Stability against breakup of a negative biexciton with hole masses 2 and 1.5 and electron masses 3, 3 and 1 in a plane

Five point charges move in a continuous plane, with H = Σ pᵢ²/2mᵢ + Σᵢ<ⱼ qᵢqⱼ/rᵢⱼ and ħ = 1. Particles 1 to 5 have charges −1, −1, +1, +1, −1 and masses 3, 3, 2, 1.5, 1. E is the bottom of the spectrum, at zero total momentum, with identical particles symmetric in space. Labels such as 13 name groups of particles. Is there a bound state, and by how much?

All bounds are rounded outwards (lower ones down, upper ones up). Percentages come from the printed numbers and, except the first trial function's, are rounded down.

By the HVZ theorem the continuum starts at the lowest breakup into two fragments. A trial energy proves binding only against lower bounds on those. A fragment with no attraction counts as 0, and a pair with attraction −g/r and ν = 1/mᵢ + 1/mⱼ has −2g²/ν. Triples are bounded below by a verified local energy (Barta) or by their pairs, and quadruples by a splitting into triples. Upper bounds come from Gaussians or from their own breakups. Rounded outwards:
13, 23: g = 1, ν = 5/6, energy −2.4
14, 24: g = 1, ν = 1, energy −2
35: g = 1, ν = 1.5, energy [−1.3334, −1.3333]
45: g = 1, ν = 5/3, energy −1.2
123: [−2.7327, −2.7124], at least 13% below its pair 13
124: [−2.2959, −2.2772], at least 13% below its pair 14
134, 234: [−2.5202, −2.5001], at least 4.1% below its pair 13
135, 235: [−2.4128, −2.4032], at least 0.13% below its pair 13
145, 245: [−2.0168, −2.0079], at least 0.39% below its pair 14
345: [−1.4554, −1.4442], at least 8.3% below its pair 35
1234: [−5.7433, −4.8432]
1235: [−3.0806, −2.7124]
1245: [−2.6187, −2.2772]
1345, 2345: [−4.4652, −3.8171]

The breakups, up to symmetry, are:
fragments | their charges | energy
1234 + 5 | 0, −1 | [−5.7433, −4.8432]
145 + 23 | −1, 0 | [−4.4168, −4.4079]
135 + 24 | −1, 0 | [−4.4128, −4.4032]
123 + 45 | −1, 0 | [−3.9327, −3.9124]
1345 + 2 | 0, −1 | [−4.4652, −3.8171]
124 + 35 | −1, 0 | [−3.6293, −3.6105]
1235 + 4 | −2, +1 | [−3.0806, −2.7124]
134 + 25 | +1, −2 | [−2.5202, −2.5001]
1245 + 3 | −2, +1 | [−2.6187, −2.2772]
345 + 12 | +1, −2 | [−1.4554, −1.4442]
125 + 34 | −3, +2 | 0
The lowest is 1234 + 5.

A first trial function is exp(−Σ aᵢⱼrᵢⱼ²), with a₁₃ = a₂₃ = 1.0, a₁₄ = a₂₄ = 0.65, a₃₅ = 0.0047, a₄₅ = 0.0038 and the rest zero. Its kinetic energy is Σaν ≈ (2 × 1.0 × 5/6 + 2 × 0.65 × 1 + 0.0047 × 1.5 + 0.0038 × 5/3) ≈ 2.98. Each ⟨1/r⟩ is √(2π/Ω), where Ω is the pair's resistance in a network of conductances aᵢⱼ: Ω₁₂ = 1.212, Ω₁₃ = Ω₂₃ = 0.8025, Ω₁₄ = Ω₂₄ = 1.071, Ω₁₅ = Ω₂₅ = 118.3, Ω₃₄ = 1.266, Ω₃₅ = 117.9, Ω₄₅ = 118.0. The potential energy is 2.277 − 2 × 2.798 − 2 × 2.422 + 2 × 0.2305 + 2.228 − 0.2309 − 0.2308 ≈ −5.94. The total, about −2.96, is 48% short of −5.7433.

Sums of such Gaussians, symmetrized and with every aᵢⱼ locally optimized as a random search adds terms, under a growing cap on their widths, give in ball arithmetic the upper bounds U. Margins are relative, and rounded down.
Gaussians | U | margin below −5.7433 | below −4.8432 (no proof) | seconds
1 | −3.53 | −38.6% | −27.2% | 0.08
4 | −4.45 | −22.6% | −8.12% | 0.3
12 | −4.77 | −17.0% | −1.52% | 1.1
35 | −4.8464 | −15.7% | 0.0660% | 2.2
100 | −4.8937 | −14.8% | 1.04% | 5.5
300 | −4.9023 | −14.7% | 1.22% | 27

The best U is 0.059 below the fragments' own upper bound, but two upper bounds prove nothing. Binding stays unproved until 1234 + 5 can be shown to lie above −4.9023. A separate splitting of H into triples gives E ≥ −6.996, so the binding energy is at most 2.16.

In the last trial state (⟨1/r⟩ is rounded so as to raise the energy, and ⟨r⟩ is uncertified):
pairs | qᵢqⱼ | ⟨1/r⟩ | ⟨r⟩ | ⟨r⟩ of the pair alone
12 | +1 | 1.8601 | 0.810 | –
13, 23 | −1 | 3.5145 | 0.611 | 0.417
14, 24 | −1 | 3.0185 | 0.681 | 0.500
15, 25 | +1 | 0.81583 | 2.20 | –
34 | +1 | 1.8548 | 0.845 | –
35 | −1 | 1.0276 | 2.14 | 0.750
45 | −1 | 1.0574 | 2.13 | 0.833